Three to six bosons with gravity and a Gaussian force in two dimensions: energy bounds

N bosons move in the two-dimensional continuum at zero total momentum, with H = Σpᵢ²/2m + Σv(rᵢⱼ) and
v(r) = −1/r + 5 exp(−(r/0.5)²).
Units are ħ = m = 1. Bound the ground-state energy E for N = 3 to 6, and decide which clusters are stable.

Bounds and ranges are rounded outwards (lower ends down, upper ends up), with pair levels rounded down, and ⟨h⟩ and its terms up. Percentages come from the printed numbers, and those after ≤ are rounded up.

Pair bounds. E is at least the number of pairs times the lowest level of h = −a∇² + v. Dropping each pair's overall motion gives a = 1/(N − 1); the Hall–Post identity Σ(pᵢ − pⱼ)² = NΣpᵢ² − (Σpᵢ)² drops nothing and gives a = 2/N. From above, exp(−Σrᵢⱼ²/2Ns) gives each pair ⟨h⟩ = a/2s − √(π/2)/√s + 5/(1 + 8s). Percentages are gaps to the best upper bound, relative to its size.

N = 3. With a = 0.5, E ≥ 3 × (−0.5030) = −1.5090 (15%); with a ≈ 0.6667, E ≥ 3 × (−0.4458) = −1.3374 (1.8%, 0.03 s). At s = 2, E ≤ 3 × (0.1667 − 0.5921) = −1.2762; a function of Σrᵢⱼ² reaches −1.2882.

N = 4. With a ≈ 0.3333, E ≥ 6 × (−0.612) = −3.672 (26%); with a = 0.5, E ≥ 6 × (−0.503) = −3.018 (3.7%, 0.02 s). At s = 1.58, E ≤ 6 × (0.1583 − 0.6305) = −2.8332; a function of Σrᵢⱼ² reaches −2.8452.

N = 5. With a = 0.25, E ≥ 10 × (−0.783) = −7.830 (50%); with a = 0.4, E ≥ 10 × (−0.556) = −5.560 (6.9%, 0.02 s). At s = 1.33, E ≤ 10 × (0.1504 − 0.6572) = −5.0680; a function of Σrᵢⱼ² reaches −5.0786.

N = 6. With a = 0.2, E ≥ 15 × (−1.163) = −17.445 (112%); with a ≈ 0.3333, E ≥ 15 × (−0.612) = −9.180 (12%, 0.01 s). At s = 1.17, E ≤ 15 × (0.1425 − 0.6760) = −8.0025; a function of Σrᵢⱼ² reaches −8.0133.

Upper bounds from sums of K Gaussians exp(−Σcᵢⱼrᵢⱼ²), symmetrized as needed:
system | K | E ≤ | gap to the best lower bound | time
N = 3 | 1 | −1.276 | 4.7% | 0.02 s
N = 3 | 4 | −1.312 | 1.9% | 0.2 s
N = 3 | 12 | −1.314 | 1.8% | 0.5 s
N = 3 | 32 | −1.314 | 1.8% | 2.2 s
N = 4 | 1 | −2.833 | 6.4% | 0.02 s
N = 4 | 4 | −2.906 | 3.9% | 0.3 s
N = 4 | 10 | −2.909 | 3.7% | 1.3 s
N = 4 | 24 | −2.909 | 3.7% | 8.2 s
N = 5 | 1 | −5.068 | 9.5% | 0.02 s
N = 5 | 2 | −5.182 | 7.3% | 0.7 s
N = 5 | 6 | −5.199 | 6.9% | 4.5 s
N = 5 | 14 | −5.203 | 6.9% | 26 s
N = 6 | 1 | −8.004 | 14% | 0.1 s
N = 6 | 2 | −8.192 | 12% | 9.2 s
N = 6 | 4 | −8.215 | 12% | 38 s
N = 6 | 7 | −8.221 | 12% | 92 s
Temple's inequality is not used, as it needs ⟨H²⟩, which for this potential and these states diverges.

Uncertified moments, in h's lowest level / in the last trial state:
N | ⟨T⟩ | rms r | R: probability of r < R
3 | 0.5659 / 0.5320 | 2.055 / 2.042 | 0.58: 0.100 / 0.092; 1.6: 0.510 / 0.497; 3.8: 0.952 / 0.958
4 | 1.281 / 1.052 | 1.754 / 1.775 | 0.48: 0.100 / 0.081; 1.4: 0.519 / 0.488; 3.2: 0.950 / 0.954
5 | 2.633 / 1.719 | 1.535 / 1.609 | 0.38: 0.098 / 0.063; 1.2: 0.504 / 0.444; 2.8: 0.950 / 0.946
6 | 5.477 / 2.516 | 1.343 / 1.495 | 0.29: 0.100 / 0.045; 1: 0.481 / 0.374; 2.5: 0.953 / 0.935
Dividing ⟨h⟩'s excess by h's even-parity gap bounds the chance that a pair is outside that level: (−0.43800 + 0.4458)/0.3415 ≤ 2.3% for N = 3, (−0.4848 + 0.503)/0.373 ≤ 4.9% for N = 4, (−0.5203 + 0.556)/0.401 ≤ 9.0% for N = 5 and (−0.5480 + 0.612)/0.429 ≤ 15% for N = 6.

Results. Two particles have energy in [−0.37257, −0.37256]. For N = 3, −1.3374 ≤ E ≤ −1.314: it is 0.941 to 0.965 below its lowest break-up threshold. For N = 4, −3.018 ≤ E ≤ −2.909: it is 1.57 to 1.71 below its lowest break-up threshold. For N = 5, −5.560 ≤ E ≤ −5.203: it is 2.18 to 2.66 below its lowest break-up threshold. For N = 6, −9.180 ≤ E ≤ −8.221: it is 2.6 to 4.0 below its lowest break-up threshold.